Counting the bound states of the well (1 + 5r)/(1 + r)⁸

In the continuum in three dimensions, H = −∇² + V(r) (ħ = 1, mass ½), with V(r) = −2000(1 + 5r)/(1 + r)⁸. For E = 0, −200 and −500, limit the number N(ℓ) of levels below E with angular momentum ℓ, and the total Σ(2ℓ + 1)N(ℓ).

Limits and their constants are rounded outwards to the digits shown (lower ones down, upper ones up), before being turned into whole counts. The tables' limits and the percentages come from the printed numbers.

In t = ln r, N(ℓ) counts the levels of −d²/dt² − q below −λ², where λ = ℓ + ½ and q = r²(E − V). At E = 0, q = 2000r²(1 + 5r)/(1 + r)⁸, which peaks at r ≈ 0.52. As q ≤ 68.34 ≤ 8.5², only ℓ ≤ 7 can count (Hardy). Each nodal interval needs its own share of ∫q₊^p dt, where q₊ = max(q, 0) (Bargmann for p = 1, otherwise Glaser–Martin–Grosse–Thirring):
∫q₊ dt = 1000/7 ≈ 142.86, times 1/2, gives N ≤ 71.43/λ
∫q₊² dt = 20200000/3003 ≈ 6726.6, times 3/16, gives N ≤ 1262/λ³
∫q₊⁴ dt ≈ 2.1923×10⁷, times 945/8192, gives N ≤ 2529000/λ⁷
∫√q₊ dt ≈ 25.690, times 2/π, gives N ≤ 16.36, as V is monotonic (Calogero–Cohn)
Solvable wells in t, with y ∝ r^b, give both limits. Pöschl and Teller's c + Ay/(1 + y)² has ⌈(√(A + b²/4) − 2√(λ² − c))/b − ½⌉ levels. A negative count means none. Interval arithmetic proves:
(a) Aimed at ℓ = 5, y = (r/0.49)^(3/2) allows q ≥ −21.09 + 348y/(1 + y)², so N ≥ ⌈11.946 − 4√(λ² + 21.09)/3⌉.
(b) Aimed at ℓ = 0, y = (r/0.44)² allows q ≥ −1.36 + 260y/(1 + y)², so N ≥ ⌈7.577 − √(λ² + 1.36)⌉.
(c) Aimed at ℓ = 5, y = (r/0.5)² allows q ≤ 7.25 + 252y/(1 + y)², so N ≤ ⌈7.453 − √(λ² − 7.25)⌉ for λ² > 7.25.
(d) Aimed at ℓ = 0, y = (r/0.44)² allows q ≤ 0.02 + 356y/(1 + y)², so N ≤ ⌈8.948 − √(λ² − 0.02)⌉.
The table has the three integral limits that depend on λ, which are to be rounded down, and the lettered ones, which are to be rounded up. Then come the range that all the limits prove, Calogero and Cohn's included, and the true N from a validated node count.
ℓ | p=1 | p=2 | p=4 | (a) | (b) | (c) | (d) | proved | N
0 | 142.9 | 10100 | 324000000 | 5.78 | 6.30 | none | 8.47 | 7–9 | 8
1 | 47.7 | 374 | 149000 | 5.50 | 5.67 | none | 7.46 | 6–8 | 7
2 | 28.6 | 80.8 | 4150 | 4.97 | 4.81 | none | 6.46 | 5–7 | 6
3 | 20.5 | 29.5 | 394 | 4.24 | 3.88 | 5.22 | 5.46 | 5–6 | 5
4 | 15.9 | 13.9 | 67.7 | 3.37 | 2.92 | 3.85 | 4.46 | 4 | 4
5 | 12.99 | 7.59 | 16.7 | 2.39 | 1.95 | 2.66 | 3.45 | 3 | 3
6 | 10.99 | 4.60 | 5.16 | 1.33 | 0.97 | 1.54 | 2.45 | 2 | 2
7 | 9.53 | 2.992 | 1.90 | 0.22 | −0.02 | 0.46 | 1.45 | 1 | 1
The total, 204, is bracketed by 7 + 18 + 25 + 35 + 36 + 33 + 26 + 15 = 195 and 9 + 24 + 35 + 42 + 36 + 33 + 26 + 15 = 220. For ℓ ≤ 7, Bargmann alone allows 1095, and all the integrals 517. Numerically, as λ rises from ½, N drops at λ ≈ 0.894, 2.017, 3.070, 4.077, 5.049, 5.996, 6.921 and 7.828. These have Σλ ≈ 35.852 and Σλ³ ≈ 1261.1, which are 50% and 99.9% of their Lieb–Thirring limits, 71.43 and 1262.

At E = −200, q = 200r²(−1 + 10/(1 + r)⁸ + 50r/(1 + r)⁸), which peaks at r ≈ 0.32 and vanishes at 0.581. As q ≤ 37.31 ≤ 6.5², only ℓ ≤ 5 can count. The integrals are about 52.440, 1366.5, 1341900 and 12.622, so N ≤ 26.22/λ, 256.3/λ³, 154800/λ⁷ and 8.04.
Morse's c + A(2y − y²) has ⌈(√A − √(λ² − c))/|b| − ½⌉ levels.
(a) Aimed at ℓ = 4, y = (r/0.32)^(5/4) allows q ≥ −5.83 + 43(2y − y²), so N ≥ ⌈4.745 − 4√(λ² + 5.83)/5⌉.
(b) Aimed at ℓ = 0, y = (r/0.33)^(3/2) allows q ≥ −0.58 + 37(2y − y²), so N ≥ ⌈3.555 − 2√(λ² + 0.58)/3⌉.
(c) Aimed at ℓ = 4, y = (r/0.29)³ allows q ≤ 8.39 + 124y/(1 + y)², so N ≤ ⌈3.246 − 2√(λ² − 8.39)/3⌉ for λ² > 8.39.
(d) Aimed at ℓ = 0, y = (r/0.23)^(5/2) allows q ≤ 0.23 + 208y/(1 + y)², so N ≤ ⌈5.291 − 4√(λ² − 0.23)/5⌉.
ℓ | p=1 | p=2 | p=4 | (a) | (b) | (c) | (d) | proved | N
0 | 52.5 | 2060 | 19900000 | 2.77 | 2.94 | none | 5.18 | 3–6 | 4
1 | 17.5 | 75.95 | 9070 | 2.47 | 2.43 | none | 4.16 | 3–5 | 3
2 | 10.5 | 16.5 | 254 | 1.96 | 1.81 | none | 3.33 | 2–4 | 3
3 | 7.50 | 5.98 | 24.1 | 1.34 | 1.16 | 1.94 | 2.52 | 2 | 2
4 | 5.83 | 2.82 | 4.15 | 0.65 | 0.51 | 0.96 | 1.72 | 1 | 1
5 | 4.77 | 1.55 | 1.02 | −0.07 | −0.15 | 0.13 | 0.91 | 0–1 | 0
The total, 51, is bracketed by 3 + 9 + 10 + 14 + 9 = 45 and 6 + 15 + 20 + 14 + 9 + 11 = 75.

At E = −500, q = 500r²(−1 + 4/(1 + r)⁸ + 20r/(1 + r)⁸), which peaks at r ≈ 0.21 and vanishes at 0.349. As q ≤ 17.3 ≤ 4.5², only ℓ ≤ 3 can count. The integrals are about 21.943, 261.30, 54668 and 7.9146, so N ≤ 10.98/λ, 49.00/λ³, 6307/λ⁷ and 5.04.
(a) Aimed at ℓ = 2, y = (r/0.21)^(5/4) allows q ≥ −5.03 + 22(2y − y²), so N ≥ ⌈3.252 − 4√(λ² + 5.03)/5⌉.
(b) Aimed at ℓ = 0, y = (r/0.22)^(3/2) allows q ≥ −0.4 + 16(2y − y²), so N ≥ ⌈13/6 − 2√(λ² + 0.4)/3⌉.
(c) Aimed at ℓ = 2, y = (r/0.19)³ allows q ≤ 2.39 + 64y/(1 + y)², so N ≤ ⌈2.214 − 2√(λ² − 2.39)/3⌉ for λ² > 2.39.
(d) Aimed at ℓ = 0, y = (r/0.17)^(5/2) allows q ≤ 0.19 + 80y/(1 + y)², so N ≤ ⌈3.113 − 4√(λ² − 0.19)/5⌉.
ℓ | p=1 | p=2 | p=4 | (a) | (b) | (c) | (d) | proved | N
0 | 21.96 | 392 | 808000 | 1.41 | 1.62 | none | 2.92 | 2–3 | 2
1 | 7.32 | 14.6 | 370 | 1.09 | 1.08 | none | 1.97 | 2 | 2
2 | 4.40 | 3.14 | 10.4 | 0.56 | 0.44 | 0.91 | 1.15 | 1 | 1
3 | 3.14 | 1.15 | 0.99 | −0.08 | −0.21 | 0.13 | 0.34 | 0 | 0
The total, 13, is bracketed by 2 + 6 + 5 = 13 and 3 + 6 + 5 = 14.